24 spin-polarized electrons on Haldane's sphere at 2l = 50 with V₃ repulsion

N = 24 spin-polarized electrons share the 51 orbitals of one Landau level on a sphere, a finite shell with l = 25. That is one flux quantum above the value 2l = 2 N + 1 of the anti-Pfaffian ν = 1/2 state. With n_m the number of pairs of angular momentum 2l − m (m odd), and Haldane's pseudopotentials V_m as coefficients,
H = n₃.
Bound the ground-state energy E.

Bounds are rounded outwards (lower ones down, upper ones up). Gaps come from the printed numbers.

The 25 numbers n_m ≥ 0 sum to 276. Spread evenly over the pair states they give 20.56, the mean energy of all 2.3×10¹⁴ states. The occupations 110000000000111111111111110000000000000001111111100 of the L_z orbitals give E ≤ 12.99. An unrestricted determinant (1 s) gives E ≤ 12.72. Gaps to the best upper bound are given as shares of the 7.84 gained below that mean.

Minimizing ⟨H⟩ over mean n_m, under conditions that every state obeys, bounds E from below. The rank-k density multipole has the square G_k = 24 + 2 Σ R_k(m) n_m ≥ 0, where the 6j symbol in R_k(m) = 51(−1)^m{25 25 50−m; 25 25 k} makes it a polynomial in x = (50 − m)(51 − m)/1300 − 1: R₁ = x, R₂ = (3900 x² + 3 x − 1300)/2597.
The G_k with k ≤ 50 leave the bound at the trivial 0. So does the full linear program (5 s), which leaves a gap of 162%.

For cubic O, O†O + OO† has no three-body part, so it constrains the n_m too. Its positivity for O = a†a†a† (T1: 71 blocks up to 9×9, 0.4 s) gives 2.63 (gap 129%). Adding O = a†a†a (T2: 75 blocks up to 25×25, 1 s) gives 7.12 (gap 71%). In all, 7.12 ≤ E ≤ 12.72, with the lower bound from the run with T2, whose own certificate isn't printed.

The mean n_m for m ≤ 19 at each optimum, and the structure factor from all the unrounded n_m (uncertified):
m | x | spread evenly | linear program | + T1, T2 | best trial
1 | 0.88 | 21.43 | 26.39 | 18.81 | 19.84
3 | 0.74 | 20.56 | 0 | 7.12 | 12.71
5 | 0.59 | 19.70 | 34.86 | 30.18 | 18.80
7 | 0.46 | 18.83 | 8.64 | 15.25 | 20.61
9 | 0.32 | 17.97 | 39.38 | 26.92 | 22.84
11 | 0.20 | 17.10 | 8.08 | 20.36 | 21.68
13 | 0.08 | 16.24 | 19.35 | 11.79 | 17.92
15 | −0.03 | 15.37 | 6.93 | 15.37 | 15.05
17 | −0.14 | 14.50 | 10.08 | 15.84 | 12.83
19 | −0.24 | 13.64 | 2.84 | 10.26 | 10.85
G_k/24 for k = 1, …, 12, linear program: 0, 0.82, 0.29, 0.26, 1.38, 1.81, 0, 0, 0, 0, 0, 0.
+ T1, T2: 0.01, 0.05, 0.13, 0.29, 1.43, 1.10, 0.63, 0.47, 0.36, 0.28, 0.29, 0.39.
Best trial: 0.06, 0.11, 0.32, 0.28, 1.92, 0.38, 0.42, 0.42, 0.44, 0.47, 0.51, 0.56.

Adding ⟨H⟩ ≤ 12.72 and extremizing each quantity proves that every ground state has 13.69 ≤ ⟨n₁⟩ ≤ 25.15, 0.76 ≤ ⟨G₅⟩ ≤ 62.04 and G₁ ≤ 38.5. As L(L + 1) = 650 G₁, its angular momentum is L ≤ 157, out of a possible 324.